One electron in BH₆¹⁰⁺, with neighbouring nuclei 0.5 bohr apart

Nuclei of charges 5, 1, 1, 1, 1, 1 and 1 are fixed with the last six 0.5 bohr from the first, along ±x, ±y and ±z. In atomic units and in the continuum, an electron has h = −∇²/2 − Σ Zₖ/rₖ. Bound its lowest level E.

Final and intermediate bounds are rounded outwards (lower ones down, upper ones up), with their coefficients and those of P rounded in the safe direction and distances between nuclei down. Gaps come from the printed bounds.

1. The united atom. With kinetic shares 5/11, 1/11, 1/11, 1/11, 1/11, 1/11, 1/11, h is an average of atoms of charge 11, so E ≥ −11²/2 = −60.5.

2. One function on each nucleus. With K = (κ² − ∇²)/2, each 1/rₖ is K/κ on e^(−κrₖ) and at most K/(2κ) on its K-orthogonal complement (Coulomb Sturmians). In K's inner product their normalized overlap is S = (1 + κd)e^(−κd) at distance d. So h's nth level is at least −κ²/2 if Σ Zₖ + λₙ ≤ 2κ, where λₙ is the nth largest eigenvalue of SₖₗZₗ.
At κ = 8.08, S is at most 0.0887 (d = 0.5), 0.0222 (d = 0.5√2) and 0.0029 (d = 1), and λ₁ is at most the largest row sum with the weights 1, 0.11, 0.11, 0.11, 0.11, 0.11, 0.11:
nucleus 1: 5 + 0.66·0.0887 ≤ 5.059
nuclei 2, 3, 4, 5, 6 and 7: 1 + (5·0.0887 + 0.44·0.0222 + 0.11·0.0029)/0.11 ≤ 5.124
As 11 + 5.124 ≤ 2·8.08, E ≥ −8.08²/2 ≥ −32.65.

3. Sharing between pairs of nuclei. Take a charge 5/6 from each end of 1–2, 1–3, 1–4, 1–5, 1–6, 1–7 and a charge 1/6 from each end of 2–3, 4–5, 6–7, and share the kinetic energy in proportion to charge. That makes h an average of diatomics h′ with charges 11/2 and 11/2. Let R be a diatomic's length, and r₁ and r₂ the distances to its ends. Put ξ = (r₁ + r₂)/R, η = (r₂ − r₁)/R, x = η² and ψ = (ξ + c)^σ·e^(−pξ)P(x), with σ = 11R/(2p) − 1. Then h′ψ/ψ + 2p²/R² = (GP/P − f)/(2r₁r₂), where y = 1/(ξ + c),
f = σ[2pc + σ + 1 − 2(p(c² − 1) + cσ)y + (σ − 1)(c² − 1)y²] and GP = (1 − x)(p²P − 2P′ − 4xP″) + 4xP′.
By Barta's inequality, P > 0 and GP ≥ P·max f prove that h′ is at least −2p²/R². P comes from the power series, and a polynomial is nonnegative on [0, 1] if its coefficients' running sums are.
R = 0.5, p = 1.91: σ = 5.5/3.82 − 1 ≈ 0.43979, and c = 0.9 gives f ≤ 2.146 − 0.028y + 0.047y² ≤ 2.146 for 0 < y ≤ 1/1.9. P = 1 + 0.75x + 0.16x² has GP − 2.146P = 0.0021 + 0.058475x + 0.704261x² − 0.583696x³, with running sums 0.0021, 0.060575, 0.764836, 0.18114. So h′ ≥ −2·1.91²/0.5² ≥ −29.19.
R = 1, p = 3.28: σ = 11/6.56 − 1 ≈ 0.67683, and c = 0.9 gives f ≤ 5.131 + 0.020y + 0.042y² ≤ 5.154 for 0 < y ≤ 1/1.9. P = 1 + 2.8x + 1.8x² + 0.5x³ has GP − 5.154P = 0.0044 + 0.13392x + 0.9644x² + 4.43708x³ − 5.3792x⁴, with running sums 0.0044, 0.13832, 1.10272, 5.5398, 0.1606. So h′ ≥ −2·3.28²/1² ≥ −21.52.
Hence E ≥ −(10/11)·29.19 − (1/11)·21.52 = −15671/550 ≥ −28.50.

4. A ball around each nucleus. For any vector field F, −∇² ≥ div F − F². Take F outward, of size Z(1 − x²) with x = r/a, in disjoint balls of radius a, and zero outside. In a ball that leaves the potential −W, with W ≤ Z²(1 − x²)²/2 + 2Zx/a + Σ Zₖ/(dₖ − ax), summed over the other nuclei at distances dₖ. That sum is convex, so it lies below its chord. The resulting quartic is convex for x ≥ 0.6, and below that x² − x⁴/2 ≥ 0.82x². Outside the balls the attraction is harmonic, so it peaks on a surface, where it's below W. Hence E ≥ −max W.
Nucleus 1, a = 0.275: the chord runs from 6/0.5 = 12 to 6/0.225 ≤ 26.67, so
W ≤ 24.5 + 51.04x − 25x² + 25x⁴/2 ≤ max(24.5 + 0.6·51.04 − 0.36·20.5, 63.04) = 63.04.
Nuclei 2, 3, 4, 5, 6 and 7, a = 0.225: the chord runs from 5/0.5 + 4/0.7071 + 1 ≤ 16.66 to 5/0.275 + 4/0.4821 + 1/0.775 ≤ 27.77, so
W ≤ 17.16 + 20.00x − x² + x⁴/2 ≤ max(17.16 + 0.6·20.00 − 0.36·0.82, 36.66) = 36.66.
So E ≥ −63.04.

5. A trial state. Put e^(−s) at nucleus 1, with s = 5.2r. Its kinetic energy is (1/2)·5.2², and its potential is 5.2·v(s), with v = 1/s − (1/s + 1)e^(−2s).
Charge 5 at the centre: v = 1.
Charge 6 at distance 0.5: s = 2.6 and v ≥ 0.37697.
So E ≤ (1/2)·5.2² − 5.2·(5 + 6·0.37697) ≤ −24.24.

Result: −28.50 ≤ E ≤ −24.24. Relative to the trial state's total binding, 24.24, the gaps are 150% (united atom), 34.7% (Sturmians), 17.6% (pairs of nuclei) and 160% (balls). The nuclei repel by 30/0.5 + 12/(0.5√2) + 3 ≥ 79.97, so the total is at least 51.47, above the −25/2 of separated nuclei.

Second case. Nuclei of charges 5, 1, 1, 1, 1, 1 and 1 are fixed with the last six 0.8 bohr from the first, along ±x, ±y and ±z.

1. The united atom. As in the last case.

2. One function on each nucleus.
At κ = 8.03, S is at most 0.0121 (d = 0.8), 0.0012 (d = 0.8√2) and 0.0001 (d = 1.6), and λ₁ is at most the largest row sum with the weights 1, 0.015, 0.015, 0.015, 0.015, 0.015, 0.015:
nucleus 1: 5 + 0.09·0.0121 ≤ 5.002
nuclei 2, 3, 4, 5, 6 and 7: 1 + (5·0.0121 + 0.06·0.0012 + 0.015·0.0001)/0.015 ≤ 5.039
As 11 + 5.039 ≤ 2·8.03, E ≥ −8.03²/2 ≥ −32.25.

3. A ball around each nucleus.
Nucleus 1, a = 0.44: the chord runs from 6/0.8 = 7.5 to 6/0.36 ≤ 16.67, so
W ≤ 20 + 31.90x − 25x² + 25x⁴/2 ≤ max(20 + 0.6·31.90 − 0.36·20.5, 39.4) = 39.4.
Nuclei 2, 3, 4, 5, 6 and 7, a = 0.36: the chord runs from 5/0.8 + 4/1.131 + 1/1.6 ≤ 10.42 to 5/0.44 + 4/0.771 + 1/1.24 ≤ 17.36, so
W ≤ 10.92 + 12.50x − x² + x⁴/2 ≤ max(10.92 + 0.6·12.50 − 0.36·0.82, 22.92) = 22.92.
So E ≥ −39.4.

4. A trial state. Put e^(−s) at nucleus 1, with s = 5r. Its kinetic energy is (1/2)·5², and its potential is 5·v(s), with v = 1/s − (1/s + 1)e^(−2s).
Charge 5 at the centre: v = 1.
Charge 6 at distance 0.8: s = 4 and v ≥ 0.24958.
So E ≤ (1/2)·5² − 5·(5 + 6·0.24958) ≤ −19.98.

Result: −32.25 ≤ E ≤ −19.98. Relative to the trial state's total binding, 19.98, the gaps are 203% (united atom), 61.4% (Sturmians) and 97.2% (balls). The nuclei repel by 30/0.8 + 12/(0.8√2) + 3/1.6 ≥ 49.98, so the total is at least 17.73, above the −25/2 of separated nuclei.

Third case. Nuclei of charges 5, 1, 1, 1, 1, 1 and 1 are fixed with the last six 1.2 bohr from the first, along ±x, ±y and ±z.

1. The united atom. As in the last case.

2. A ball around each nucleus.
Nucleus 1, a = 0.66: the chord runs from 6/1.2 = 5 to 6/0.54 ≤ 11.12, so
W ≤ 17.5 + 21.28x − 25x² + 25x⁴/2 ≤ max(17.5 + 21.28²/(4·20.5), 26.28) = 26.28.
Nuclei 2, 3, 4, 5, 6 and 7, a = 0.54: the chord runs from 5/1.2 + 4/1.697 + 1/2.4 ≤ 6.941 to 5/0.66 + 4/1.157 + 1/1.86 ≤ 11.58, so
W ≤ 7.441 + 8.343x − x² + x⁴/2 ≤ max(7.441 + 0.6·8.343 − 0.36·0.82, 15.284) ≤ 15.29.
So E ≥ −26.28.

3. A trial state. Put e^(−s) at nucleus 1, with s = 5r. Its kinetic energy is (1/2)·5², and its potential is 5·v(s), with v = 1/s − (1/s + 1)e^(−2s).
Charge 5 at the centre: v = 1.
Charge 6 at distance 1.2: s = 6 and v ≥ 0.16665.
So E ≤ (1/2)·5² − 5·(5 + 6·0.16665) ≤ −17.49.

Result: −26.28 ≤ E ≤ −17.49. Relative to the trial state's total binding, 17.49, the gaps are 246% (united atom) and 50.3% (balls). The nuclei repel by 30/1.2 + 12/(1.2√2) + 3/2.4 ≥ 33.32, so the total is at least 7.04, above the −25/2 of separated nuclei.